Local energies for two electrons on an open ladder of four rungs

The bonds ⟨ij⟩ are 1–2, 1–3, 2–4, 3–4, 3–5, 4–6, 5–6, 5–7, 6–8, 7–8. An up and a down electron hop with amplitude −t, and have energy U on the same site and V on bonded sites. Enclose the lowest eigenvalue E₀ for
  (a) t = 1; U = 3; V = 3
  (b) t = 1; U = 4; V = −4

Bounds are rounded outwards (lower ones down, upper ones up). Percentages come from the rounded numbers as printed.

(a) Let ψ depend on the particles' sites, in the order named. No off-diagonal element is positive, so by Perron–Frobenius some ground state is nonnegative and has every symmetry. Up to the site permutations (1 2)(3 4)(5 6)(7 8) and (1 7)(2 8)(3 5)(4 6), and exchanging the electrons, the amplitudes (with their weights) are ψ₁ on [1,1] (4), ψ₂ on [1,2] (4), ψ₃ on [1,3] (8), ψ₄ on [1,4] (8), ψ₅ on [1,5] (8), ψ₆ on [1,6] (8), ψ₇ on [1,7] (4), ψ₈ on [1,8] (4), ψ₉ on [3,3] (4), ψ₁₀ on [3,4] (4), ψ₁₁ on [3,5] (4), ψ₁₂ on [3,6] (4). The weight w counts the configurations that share an amplitude. H is symmetric for the squared norm Σ wψ², and ⟨H⟩ = Σ wψ(Hψ)/Σ wψ². On the amplitudes, H acts as
  (Hψ)₁ = 3ψ₁ − 2ψ₂ − 2ψ₃
  (Hψ)₂ = −2ψ₁ + 3ψ₂ − 2ψ₄
  (Hψ)₃ = −ψ₁ + 3ψ₃ − 2ψ₄ − ψ₅ − ψ₉
  (Hψ)₄ = −ψ₂ − 2ψ₃ − ψ₆ − ψ₁₀
  (Hψ)₅ = −ψ₃ − 2ψ₆ − ψ₇ − ψ₁₁
  (Hψ)₆ = −ψ₄ − 2ψ₅ − ψ₈ − ψ₁₂
  (Hψ)₇ = −2ψ₅ − 2ψ₈
  (Hψ)₈ = −2ψ₆ − 2ψ₇
  (Hψ)₉ = −2ψ₃ + 3ψ₉ − 2ψ₁₀ − 2ψ₁₁
  (Hψ)₁₀ = −2ψ₄ − 2ψ₉ + 3ψ₁₀ − 2ψ₁₂
  (Hψ)₁₁ = −2ψ₅ − 2ψ₉ + 3ψ₁₁ − 2ψ₁₂
  (Hψ)₁₂ = −2ψ₆ − 2ψ₁₀ − 2ψ₁₁
The row sums are −1, −1, −2, −5, −5, −5, −4, −4, −3, −3, −3, −6, so E₀ ≥ −6 (Gershgorin).

For any positive ψ, the lowest level is a weighted average of the entry-by-entry ratios Hψ/ψ, as the overlap of ψ with that nonnegative ground state shows. So the least ratio is a lower bound (Barta), while ⟨H⟩ is an upper bound. ψ = (2, 2, 3, 4, 6, 6, 5, 5, 3, 4, 4, 6) gives Hψ = (−4, −6, −10, −18, −24, −27, −22, −22, −13, −14, −18, −28), with ratios of about −2, −3, −3.33, −4.5, −4, −4.5, −4.4, −4.4, −4.33, −3.5, −4.5, −4.67. The least gives E₀ ≥ −14/3 ≥ −4.6667, and ⟨H⟩ = (−32 − 48 − 240 − 576 − 1152 − 1296 − 440 − 440 − 156 − 224 − 288 − 672)/(16 + 16 + 72 + 128 + 288 + 288 + 100 + 100 + 36 + 64 + 64 + 144) = −1391/329 ≤ −4.2279.

ψ = (3, 4, 7, 11, 17, 19, 16, 17, 9, 11, 13, 20) gives Hψ = (−13, −16, −30, −48, −74, −82, −68, −70, −35, −47, −53, −86), with ratios of about −4.33, −4, −4.29, −4.36, −4.35, −4.32, −4.25, −4.12, −3.89, −4.27, −4.08, −4.3. The least gives E₀ ≥ −48/11 ≥ −4.3637, and ⟨H⟩ = (−156 − 256 − 1680 − 4224 − 10064 − 12464 − 4352 − 4760 − 1260 − 2068 − 2756 − 6880)/(36 + 64 + 392 + 968 + 2312 + 2888 + 1024 + 1156 + 324 + 484 + 676 + 1600) ≤ −4.2703.

Hence −4.3637 ≤ E₀ ≤ −4.2703, a gap of 2.2% of the trial energy's depth below the best unsymmetrized configuration (at 0). Numerically (uncertified) E₀ ≈ −4.2726, so the lower bound has 98% of the slack.

(b) Now
  (Hψ)₁ = 4ψ₁ − 2ψ₂ − 2ψ₃
  (Hψ)₂ = −2ψ₁ − 4ψ₂ − 2ψ₄
  (Hψ)₃ = −ψ₁ − 4ψ₃ − 2ψ₄ − ψ₅ − ψ₉
  (Hψ)₄ = −ψ₂ − 2ψ₃ − ψ₆ − ψ₁₀
  (Hψ)₅ = −ψ₃ − 2ψ₆ − ψ₇ − ψ₁₁
  (Hψ)₆ = −ψ₄ − 2ψ₅ − ψ₈ − ψ₁₂
  (Hψ)₇ = −2ψ₅ − 2ψ₈
  (Hψ)₈ = −2ψ₆ − 2ψ₇
  (Hψ)₉ = −2ψ₃ + 4ψ₉ − 2ψ₁₀ − 2ψ₁₁
  (Hψ)₁₀ = −2ψ₄ − 2ψ₉ − 4ψ₁₀ − 2ψ₁₂
  (Hψ)₁₁ = −2ψ₅ − 2ψ₉ − 4ψ₁₁ − 2ψ₁₂
  (Hψ)₁₂ = −2ψ₆ − 2ψ₁₀ − 2ψ₁₁
The row sums are 0, −8, −9, −5, −5, −5, −4, −4, −2, −10, −10, −6, so E₀ ≥ −10.

ψ = (1, 2, 3, 2, 2, 2, 1, 1, 2, 4, 4, 3) gives Hψ = (−6, −14, −21, −14, −12, −10, −6, −6, −14, −30, −30, −20), with ratios of about −6, −7, −7, −7, −6, −5, −6, −6, −7, −7.5, −7.5, −6.67. The least gives E₀ ≥ −15/2 = −7.5, and ⟨H⟩ = (−24 − 112 − 504 − 224 − 192 − 160 − 24 − 24 − 112 − 480 − 480 − 240)/(4 + 16 + 72 + 32 + 32 + 32 + 4 + 4 + 16 + 64 + 64 + 36) = −322/47 ≤ −6.8510.

ψ = (3, 6, 9, 6, 5, 4, 2, 2, 7, 14, 14, 9) gives Hψ = (−18, −42, −63, −42, −33, −27, −14, −12, −46, −100, −98, −64), with ratios of about −6, −7, −7, −7, −6.6, −6.75, −7, −6, −6.57, −7.14, −7, −7.11. The least gives E₀ ≥ −50/7 ≥ −7.1429, and ⟨H⟩ = (−216 − 1008 − 4536 − 2016 − 1320 − 864 − 112 − 96 − 1288 − 5600 − 5488 − 2304)/(36 + 144 + 648 + 288 + 200 + 128 + 16 + 16 + 196 + 784 + 784 + 324) = −6212/891 ≤ −6.9719.

Hence −7.1429 ≤ E₀ ≤ −6.9719, a gap of 5.8% of the trial energy's depth below the best unsymmetrized configuration (at −4). Numerically E₀ ≈ −6.9794, so the lower bound has 96% of the slack.